Temple's bound for an excited level of H₇⁶⁺ as a pentagonal umbrella

Nucleus 1 (charge 1) is at (0,0,0); nuclei 2–6 (charge 1) are at height z = −2.4, 3.4 from the z axis, at azimuths 0°, 72°, …, 288°; nucleus 7 (charge 1) is at (0,0,2.4). They are held fixed. An electron in ℝ³, at distances r₁, …, r₇ from them, has H = −½Δ − 1/r₁ − … − 1/r₇ in atomic units. We enclose the lowest level E that transforms like sin 5φ (φ is the azimuth) under C₅v, about the centroid, from a trial function's mean ⟨H⟩ and variance σ².

Bounds are rounded outwards (lower ones down, upper ones up), and gaps come from the printed numbers. Each basis's ⟨H⟩ and Eckart's numerator are rounded up, and ρ and Eckart's denominator down.

The point group C₅v makes the sites within {2–6} equivalent. The distances, which the sums use unrounded, are
site | to 1 | to 2 | to 3 | to 4 | to 5 | to 6 | to 7 | others' charge/distance, summed
1 | 0 | 4.16 | 4.16 | 4.16 | 4.16 | 4.16 | 2.4 | 1.62
2 | 4.16 | 0 | 3.997 | 6.47 | 6.47 | 3.997 | 5.88 | 1.22
7 | 2.4 | 5.88 | 5.88 | 5.88 | 5.88 | 5.88 | 0 | 1.27

All trial functions below have E's symmetry. If ρ is at most the next level of that symmetry, then ⟨(H−E)(H−ρ)⟩ ≥ 0, so E ≥ ⟨H⟩ − σ²/(ρ − ⟨H⟩) once ⟨H⟩ < ρ. Birman–Schwinger with N Sturmian shells on each of the 7 sites and a bounded tail certifies these floors under the first three such levels:
N | lowest | second | third | time
2 | −3.12 | −2.73 | −2.73 | 7 ms
4 | −1.42 | −1.15 | −1.13 | 10 ms
6 | −0.909 | −0.710 | −0.670 | 20 ms
8 | −0.748 | −0.570 | −0.522 | 30 ms
12 | −0.712 | −0.518 | −0.494 | 0.2 s
19 | −0.7098 | −0.5144 | −0.4925 | 4.7 s
So take ρ = −0.515.

Now give each site Gaussians with exponents 0.015×2.5ʲ, j = 0–16 for p, 0–7 for d and 2–5 for f, and keep their combinations of that symmetry; the interval integrals take 5.0 s. Temple uses the Ritz vector, and Lehmann's bound is Temple's maximized over the basis, which grows in j or in angular momentum, whichever gives the smaller σ². The split is the percentage of σ² within 0.1 of a site, from 0.1 to 1, and beyond 1 (uncertified).
basis | size | ⟨H⟩ | σ² ≤ | split | Temple | Lehmann | its gap/(−E)
p, j≤4 | 5 | −0.7033 | 0.00709 | 1/63/36 | −0.741 | −0.724 | 2.9%
p, j≤6 | 7 | −0.7042 | 0.00250 | 3/22/75 | −0.718 | −0.716 | 1.7%
pd, j≤6 | 21 | −0.70908 | 0.000866 | 8/46/46 | −0.7136 | −0.7122 | 0.44%
pd, j≤8 | 25 | −0.70909 | 0.000470 | 7/10/83 | −0.7116 | −0.7109 | 0.26%
pdf, j≤8 | 37 | −0.709373 | 0.000149 | 17/14/69 | −0.71014 | −0.70995 | 0.081%
pdf, j≤11 | 40 | −0.709373 | 0.000120 | 1/13/86 | −0.71000 | −0.70980 | 0.060%
pdf, j≤16 | 45 | −0.709373 | 0.000122 | 3/13/84 | −0.71001 | −0.70980 | 0.060%
In the last row Temple's bound is 0.000122/0.194 ≈ 0.00063 under ⟨H⟩, and doesn't beat the Sturmian floor −0.7098.

In the row p, j≤4, Lehmann's vector cuts Temple's error, measured from −0.709373, 2.2-fold although only 72% of it is the wanted state; 16% is the last row's second Ritz state, at −0.513.

Leaving out some of the 45 functions moves the two unrounded bounds as follows:
left out | ⟨H⟩ rises by | Lehmann falls by
j>8 | 1.5×10⁻⁷ | 0.00015
exponents up to 0.0375 | 0.00051 | 0.00019
d | 0.0014 | 0.0032
f | 0.00027 | 0.00091

The second level's floor from N = 6, −0.710, is under E itself and can't serve as ρ. With ρ = −0.57 from N = 8, Temple's last gap would be 0.00088 in place of 0.00063. Lehmann's method with two levels under ρ = −0.493 gives E ≥ −0.70976. Its floor for the second level of this symmetry is no better than the Sturmian one, which, with the second Ritz value, puts that level in [−0.5144, −0.5128], which is [0.1949, 0.1970] above E. By Eckart's inequality, at most (⟨H⟩ − E)/(ρ − E) ≤ 0.00039/0.194 ≤ 0.0021 of the last Ritz vector's squared norm lies outside the true state. Altogether −0.70976 ≤ E ≤ −0.709373.